Local energies of a spin-½ Heisenberg strip with two sites, one triangle and one square per cell

Each cell n ∈ ℤ has spins aₙ and bₙ of length ½ (ħ = 1), and

H = Σₙ [0.5 (aₙ·bₙ + aₙ·aₙ₊₁ + bₙ·aₙ₊₂) + aₙ·bₙ₊₁].

Bound the ground-state energy per cell, e, by Barta's inequality with Jastrow functions.

Bounds are rounded outwards (lower ones down, upper ones up). Gaps come from the printed bounds.

No pattern of turns by π about z, repeating every one or two cells, makes all off-diagonal elements negative. So replace each by minus its size, which gives an energy e′ ≤ e. The gaps below include e − e′. The ground state is then nonnegative, so for any ψ > 0, e′ is an average of the local energy Hψ/ψ per cell over configurations, and at least its minimum. A pattern lists the sites in the order a₁, b₁, a₂, … and repeats.

For ψ = 1 the local energy is 0.625 on ↑↑, −1.375 on ↑↓, −0.375 on ↑↑↑↓, −0.875 on ↑↑↓↑ and −25/24 on ↑↑↑↓↓↑, and a search of all patterns finds nothing lower than −1.375.

For ψ = Πₙ u^(2 aᶻₙbᶻₙ) v^(2 aᶻₙaᶻₙ₊₁) w^(2 aᶻₙbᶻₙ₊₁) t^(2 bᶻₙaᶻₙ₊₂), lowering aᶻₙ and raising bᶻₙ multiplies ψ by v^(−2aᶻₙ₋₁ − 2aᶻₙ₊₁) w^(2aᶻₙ₋₁ − 2bᶻₙ₊₁) t^(−2bᶻₙ₋₂ + 2aᶻₙ₊₂); lowering aᶻₙ and raising aᶻₙ₊₁, by u^(−2bᶻₙ + 2bᶻₙ₊₁) v^(−2aᶻₙ₋₁ + 2aᶻₙ₊₂) w^(−2bᶻₙ₊₁ + 2bᶻₙ₊₂) t^(−2bᶻₙ₋₂ + 2bᶻₙ₋₁); lowering aᶻₙ and raising bᶻₙ₊₁, by u^(−2bᶻₙ + 2aᶻₙ₊₁) v^(−2aᶻₙ₋₁ − 2aᶻₙ₊₁) t^(−2bᶻₙ₋₂ + 2aᶻₙ₊₃); lowering bᶻₙ and raising aᶻₙ₊₂, by u^(−2aᶻₙ + 2bᶻₙ₊₂) v^(2aᶻₙ₊₁ + 2aᶻₙ₊₃) w^(−2aᶻₙ₋₁ + 2bᶻₙ₊₃) (with the values before the move).

pattern | local energy | at u = 6/7, v = 6/7, w = 2/3, t = 6/7
↑↑ | 0.625 | 0.6250
↑↓ | −0.375 − 0.25(v⁻²w²t² + u²v⁻²w²) − 0.5u²v⁻²t² | −0.9646
↑↑↑↓ | 0.125 − 0.25v⁻² − 0.125(v⁻²t² + u²v⁻²) | −0.4653
↑↑↓↑ | −0.125 − 0.5v² − 0.125(v²t² + u²v²) | −0.6273
↑↑↓↓ | −0.125 − 0.5u⁻²v²t⁻² − 0.25u⁻²v²w²t⁻² | −0.9568
↑↓↓↑ | −0.125 − 0.25(v²w⁻²t² + u²v²w⁻² + u²v²w⁻²t²) | −0.9553
↑↑↑↓↓↓↓↑ | −0.75 − 0.125(u⁻²w² + v⁻²w² + w²t⁻²) | −0.9769
↑↑↓↑↓↓↑↓ | 0.25 − 0.125(u⁻²w⁻² + v⁻²w⁻² + w⁻²t⁻²) | −0.8984
↑↑↑↓↑↓↓↓↓↑↓↑ | −0.125 − (1/6)(v⁻²w²t⁻² + u²v⁻²t⁻²) − (1/3)t⁻² − (1/12)w²t⁻² | −0.9932

Each piece of the local energy depends on at most ten consecutive spins, so a configuration is a path through overlapping words, and the lowest is a cycle. The table shows a few, including the lowest from a search of them all, the pattern ↑↑↑↓↑↓↓↓↓↑↓↑, so e ≥ −0.9932.

A matrix-product state of bond dimension 32 gives e ≤ −0.778. Each row below optimizes one factor for every product of z components of its type and of even degree. Distances count places in the order above. The factors printed above were simplified, so a row of the same type can do better. A gap is the distance to −0.778 as a fraction of |e| ≈ 0.778.

products | factors | e ≥ | gap | some lowest patterns | time
pairs, distance ≤ 1 | 2 | −1.375 | 77% | ↓↑, ↑↑↑↓↓↓ | 0.01 s
pairs, distance ≤ 2 | 4 | −1.324 | 70% | ↓↑, ↑↑↑↓↓↓, ↑↑↓↓↓↑↑↓↓↓ | 0.03 s
pairs, distance ≤ 3 | 6 | −0.963 | 24% | ↓↑, ↑↑↓↓, ↑↓↓↑ | 0.05 s
pairs, distance ≤ 4 | 8 | −0.962 | 24% | ↓↑, ↑↑↓↓, ↑↓↓↑ | 0.1 s
pairs, distance ≤ 5 | 10 | −0.956 | 23% | ↓↑, ↑↑↓↓, ↑↓↓↑ | 0.7 s
degree ≤ 4, distance ≤ 3 | 8 | −0.962 | 24% | ↑↓, ↓↑, ↑↑↓↓ | 0.05 s
degree ≤ 4, distance ≤ 4 | 16 | −0.956 | 23% | ↑↓, ↓↑, ↑↑↓↓ | 0.3 s

So local energies and that state give −0.956 ≤ e ≤ −0.778. The lower bound comes from the optimized factors of the row “pairs, distance ≤ 5”, by a separate certificate that is not printed. For comparison, locally translation-invariant density matrices on ten spins give e ≥ −0.811 (0.6 s), a gap of 0.033, which is 5.4 times narrower than the 0.178 of local energies. Altogether, with those density matrices, −0.811 ≤ e ≤ −0.778.